How many bosons? The ground state of the Bose–Hubbard model on a star with three arms

The bonds ⟨ij⟩ are 1–2, 1–3, 1–4. Any number N of bosons have H = −Σ t(bᵢ†bⱼ + bⱼ†bᵢ) + Σ U nᵢ(nᵢ − 1)/2 − μN. Enclose the lowest eigenvalue E₀ for
  t = 1; U = 12; μ = 1

Bounds are rounded outwards (lower ones down, upper ones up). Percentages come from the rounded numbers as printed.

For positive ψ and no positive off-diagonal element, the least ratio Hψ/ψ is a lower bound (Barta). For one boson, the hopping maps (7, 4, 4, 4) to (−12, −7, −7, −7), so it gives each boson at least −7/4. The energy is thus at least −(11/4)N plus 12 times the number of pairs that share a site when the bosons are spread evenly. For N = 0, 1, 2, … that is 0, −11/4, −11/2, −33/4, −11, −7/4, 15/2, 67/4, and this convex bound rises from there. Within each sector below, H is written without −μN, and E(N) is its lowest level.

Take N = 4. Use the symmetric wavefunction ψ of the N positions, labelled by the sites' occupations. A hop from a site with n bosons then carries a factor n. No off-diagonal element is positive, so by Perron–Frobenius some ground state is nonnegative and has every symmetry. Up to the site permutations (2 3 4) and (2 3), the amplitudes (with their weights) are ψ₁ on 4000 (1), ψ₂ on 3100 (12), ψ₃ on 2200 (18), ψ₄ on 2110 (36), ψ₅ on 1300 (12), ψ₆ on 1210 (72), ψ₇ on 1111 (24), ψ₈ on 0400 (3), ψ₉ on 0310 (24), ψ₁₀ on 0220 (18), ψ₁₁ on 0211 (36). The weight w counts the configurations that share an amplitude, times N!/Π nᵢ!. H is symmetric for the squared norm Σ wψ², and ⟨H⟩ = Σ wψ(Hψ)/Σ wψ². On the amplitudes, H acts as
  (Hψ)₁ = 72ψ₁ − 12ψ₂
  (Hψ)₂ = −ψ₁ + 36ψ₂ − 3ψ₃ − 6ψ₄
  (Hψ)₃ = −2ψ₂ + 24ψ₃ − 2ψ₅ − 4ψ₆
  (Hψ)₄ = −2ψ₂ + 12ψ₄ − 4ψ₆ − 2ψ₇
  (Hψ)₅ = −3ψ₃ + 36ψ₅ − ψ₈ − 2ψ₉
  (Hψ)₆ = −ψ₃ − 2ψ₄ + 12ψ₆ − ψ₉ − ψ₁₀ − ψ₁₁
  (Hψ)₇ = −3ψ₄ − 3ψ₁₁
  (Hψ)₈ = −4ψ₅ + 72ψ₈
  (Hψ)₉ = −ψ₅ − 3ψ₆ + 36ψ₉
  (Hψ)₁₀ = −4ψ₆ + 24ψ₁₀
  (Hψ)₁₁ = −2ψ₆ − 2ψ₇ + 12ψ₁₁
ψ = (1, 2, 1, 7, 1, 2, 37, 1, 1, 1, 6) gives Hψ = (48, 26, 10, −2, 30, 1, −39, 68, 29, 16, −6), with ratios of about 48, 13, 10, −0.29, 30, 0.5, −1.05, 68, 29, 16, −1. The least gives E(4) ≥ −39/37 ≥ −1.0541, and ⟨H⟩ = (48 + 624 + 180 − 504 + 360 + 144 − 34632 + 204 + 696 + 288 − 1296)/(1 + 48 + 18 + 1764 + 12 + 288 + 32856 + 3 + 24 + 18 + 1296) = −4236/4541 ≤ −0.9328. With μ that is [−5.0541, −4.9328].

Take N = 3. The amplitudes (with their weights) are ψ₁ on 3000 (1), ψ₂ on 2100 (9), ψ₃ on 1200 (9), ψ₄ on 1110 (18), ψ₅ on 0300 (3), ψ₆ on 0210 (18), ψ₇ on 0111 (6). Now
  (Hψ)₁ = 36ψ₁ − 9ψ₂
  (Hψ)₂ = −ψ₁ + 12ψ₂ − 2ψ₃ − 4ψ₄
  (Hψ)₃ = −2ψ₂ + 12ψ₃ − ψ₅ − 2ψ₆
  (Hψ)₄ = −2ψ₂ − 2ψ₆ − ψ₇
  (Hψ)₅ = −3ψ₃ + 36ψ₅
  (Hψ)₆ = −ψ₃ − 2ψ₄ + 12ψ₆
  (Hψ)₇ = −3ψ₄
ψ = (2, 8, 2, 27, 1, 4, 36) gives Hψ = (0, −18, −1, −60, 30, −8, −81), with ratios of about 0, −2.25, −0.5, −2.22, 30, −2, −2.25. The least gives E(3) ≥ −9/4 = −2.25, and ⟨H⟩ = (−1296 − 18 − 29160 + 90 − 576 − 17496)/(4 + 576 + 36 + 13122 + 3 + 288 + 7776) ≤ −2.2222. With μ that is [−5.25, −5.2222].

Take N = 2. The amplitudes (with their weights) are ψ₁ on 2000 (1), ψ₂ on 1100 (6), ψ₃ on 0200 (3), ψ₄ on 0110 (6). Now
  (Hψ)₁ = 12ψ₁ − 6ψ₂
  (Hψ)₂ = −ψ₁ − ψ₃ − 2ψ₄
  (Hψ)₃ = −2ψ₂ + 12ψ₃
  (Hψ)₄ = −2ψ₂
ψ = (16, 38, 6, 33) gives Hψ = (−36, −88, −4, −76), with ratios of about −2.25, −2.32, −0.67, −2.30. The least gives E(2) ≥ −44/19 ≥ −2.3158, and ⟨H⟩ = (−576 − 20064 − 72 − 15048)/(256 + 8664 + 108 + 6534) ≤ −2.2979. With μ that is [−4.3158, −4.2979].

Every untreated N is above −5.2222 by the first list. Comparing the intervals, the ground state has N = 3.

Hence −5.25 ≤ E₀ ≤ −5.2222, a gap of 0.53% of the trial energy's depth below the vacuum (at 0). Numerically (uncertified) E₀ ≈ −5.2267, so the lower bound has 84% of the slack.